Closed-form bounds for a C₂₄H₁₆ hydrocarbon with five hexagons in the Hubbard model

The molecule is C₂₄H₁₆, with the SMILES C=C1C=C2C=CC3=CC(=CC4=CC=CC=C4)C=C4C=CC(=C1)C2=C34. Its 24 carbons, numbered in that order, have one π orbital each, and the 28 bonds are 1–2–…–16, 17–18–19–20–21–22, 23–24, 2–22, 4–23, 7–24, 9–17, 11–16, 18–24 and 21–23. The Hamiltonian is H = −t Σ hᵢⱼ + U Σ nᵢ↑nᵢ↓, where hᵢⱼ = Σσ (c†ᵢσ cⱼσ + h.c.) hops along a bond. Here t = 1 and U = 3, so energies are in units of t.

We bracket E₀, the lowest energy of this finite lattice model with 24 π electrons, from the bond graph and its spectrum. Working figures are rounded, while bounds come from interval arithmetic.

Bounds are rounded outwards (lower ones down, upper ones up), and working figures to the nearest. Gaps and percentages come from the printed bounds.

The graph is bipartite, with the 12 atoms 1, 3, 5, 7, 9, 11, 13, 15, 18, 20, 22 and 23 on one sublattice and 12 on the other, so by Lieb's theorem the ground state has spin 0. Its adjacency matrix A has no zero eigenvalues, and the eigenvalues are ±x, where y = x² solves y¹² − 28y¹¹ + 337y¹⁰ − … + 4 = 0. So x = 2.55479, 2.20803, 2.03848, 1.80194, 1.65220, 1.30614, 1.24698, 1 (three times), 0.44504 and 0.08060. Dropping the repulsion gives E₀ ≥ −2Σx ≥ −32.669.

At half filling the repulsion equals 1.5Σ(nᵢ − 1)². Shared equally among each atom's bonds, it leaves 28 dimers, whose lowest states are singlets at w/2 − √(w²/4 + 4), with w the mean of 3/degree over the two ends.

degrees | bonds | w | energy ≥
1 and 3 | 1 | 2 | −1.2361
2 and 2 | 6 | 3/2 | −1.3861
2 and 3 | 16 | 5/4 | −1.4704
3 and 3 | 5 | 1 | −1.5616

These add up to −40.8871, worse than dropping the repulsion. Give each atom all of its repulsion and half of each hop. Its d neighbours act as one orbital with hopping √d/2, so that star's lowest energy is 0.75 − √(0.5625 + d). With one of degree 1, 14 of degree 2 and nine of degree 3, E₀ ≥ −0.5000 − 14×0.8508 − 9×1.1375 = −22.6487.

Langer and Mattis's bound splits H − 18 by spin, into two copies of Tσ + 0.75Σsᵢ(nᵢσ − ½), where Tσ is one spin's hopping and sᵢ = 2nᵢ,−σ − 1 = ±1 is conserved. With s the diagonal matrix of those signs, each is at least −½tr√(A² + 0.5625 − 0.75(As + sA)). Changing sign on one sublattice reverses only the last term, so by concavity it can be dropped:
E₀ ≥ 18 − tr√(A² + 0.5625) ≈ 18 − 2(2.6626 + 2.3319 + 2.1721 + 1.9518 + 1.8145 + 1.5062 + 1.4551 + 3×1.2500 + 0.8721 + 0.7543) = −20.5412, and the certified bound is E₀ ≥ −20.542.

For upper bounds, let the two spins fill the negative levels of −A with opposite staggered potentials ±Δ. At Δ = 0.9, with ω = √(x² + Δ²), each eigenvalue ±x contributes −x²/ω to the hopping energy and Δ/ω to the total staggered moment.

x | eigenvalues | ω | x²/ω | Δ/ω
2.55479 | 2 | 2.70868 | 2.40964 | 0.33227
2.20803 | 2 | 2.38441 | 2.04470 | 0.37745
2.03848 | 2 | 2.22832 | 1.86481 | 0.40389
1.80194 | 2 | 2.01420 | 1.61205 | 0.44683
1.65220 | 2 | 1.88143 | 1.45090 | 0.47836
1.30614 | 2 | 1.58619 | 1.07553 | 0.56740
1.24698 | 2 | 1.53784 | 1.01113 | 0.58524
1.00000 | 6 | 1.34536 | 0.74330 | 0.66897
0.44504 | 2 | 1.00402 | 0.19727 | 0.89640
0.08060 | 2 | 0.90360 | 0.00719 | 0.99602

The hopping energy is −27.80624, and the moment per atom is m = 0.590898. Each atom's double occupancy is (1 − mᵢ²)/4, and uneven moments only lower the total, so this spin-density wave's repulsion is at most 18(1 − m²) ≈ 11.71511, and E₀ ≤ −16.091. A self-consistent unrestricted determinant reaches −16.207, with |n↑ − n↓| = 0.82 (1), 0.68 (10), 0.64 (3, 22), 0.63 (8, 17), 0.60 (5, 6, 19, 20), 0.59 (12, 16), 0.57 (14), 0.56 (13, 15), 0.48 (2) and 0.47 (4, 7, 9, 11, 18, 21, 23, 24) on the atoms in brackets.

The free determinant Φ can also be mixed with Σ(nᵢ↑ − ½)(nᵢ↓ − ½)Φ. Φ's bond orders pᵢⱼ = (sign A)ᵢⱼ are 0.672 (1–2), 0.505 (2–3), 0.662 (3–4), 0.482 (4–5), 0.480 (4–23), 0.792 (5–6), 0.484 (6–7), 0.655 (7–8), 0.484 (7–24), 0.535 (8–9), 0.580 (9–10), 0.514 (10–11), 0.567 (11–12), 0.692 (12–13), 0.647 (13–14) and 0.599 (23–24) up to symmetry. Before rounding, they have Σp⁴ = 3.9300 over all pairs and Σp³ = 6.0164 over bonds. By Wick's theorem the new state has norm² v = (24 + 2×3.9300)/16 = 1.9913, and lies (32.6684 + 2×6.0164)/(4v) = 5.6121 above Φ. This two-state mixture has about −14.6684 + 2.80605 − √(2.80605² + 9v), and gives E₀ ≤ −16.941.

A product of singlets puts the six-electron ground state on the hexagons {2, 3, 4, 21, 22, 23}, {7, 8, 9, 17, 18, 24} and {11, 12, 13, 14, 15, 16} (at most −4.4333 each) and the two-electron one on 5–6 and 19–20 (1.5 − √6.25 = −1.0000 each), and leaves one electron on each of atoms 1 and 10. The other eight bonds average to zero, so E₀ ≤ −15.299.

With the two-state mixture, −20.542 ≤ E₀ ≤ −16.941, a gap of 21% of that state's binding energy from separate atoms. Redoing the closed-form constructions at other U, with Δ retuned (to 0, the free determinant, for U ≤ 1), gives:

U | E₀ ≥ | ≤ spin-density wave | ≤ two-state mixture | ≤ product of singlets | gap to the best of these
0.5 | −29.950 | −29.668 | −29.755 | −25.356 | 0.66%
1 | −27.601 | −26.668 | −27.003 | −22.926 | 2.2%
2 | −23.669 | −20.858 | −21.842 | −18.700 | 8.4%
4 | −18.028 | −12.807 | −12.165 | −12.662 | 41%
8 | −11.741 | −6.833 | 6.506 | −7.088 | 66%
16 | −6.625 | −3.478 | 43.387 | −3.673 | 80%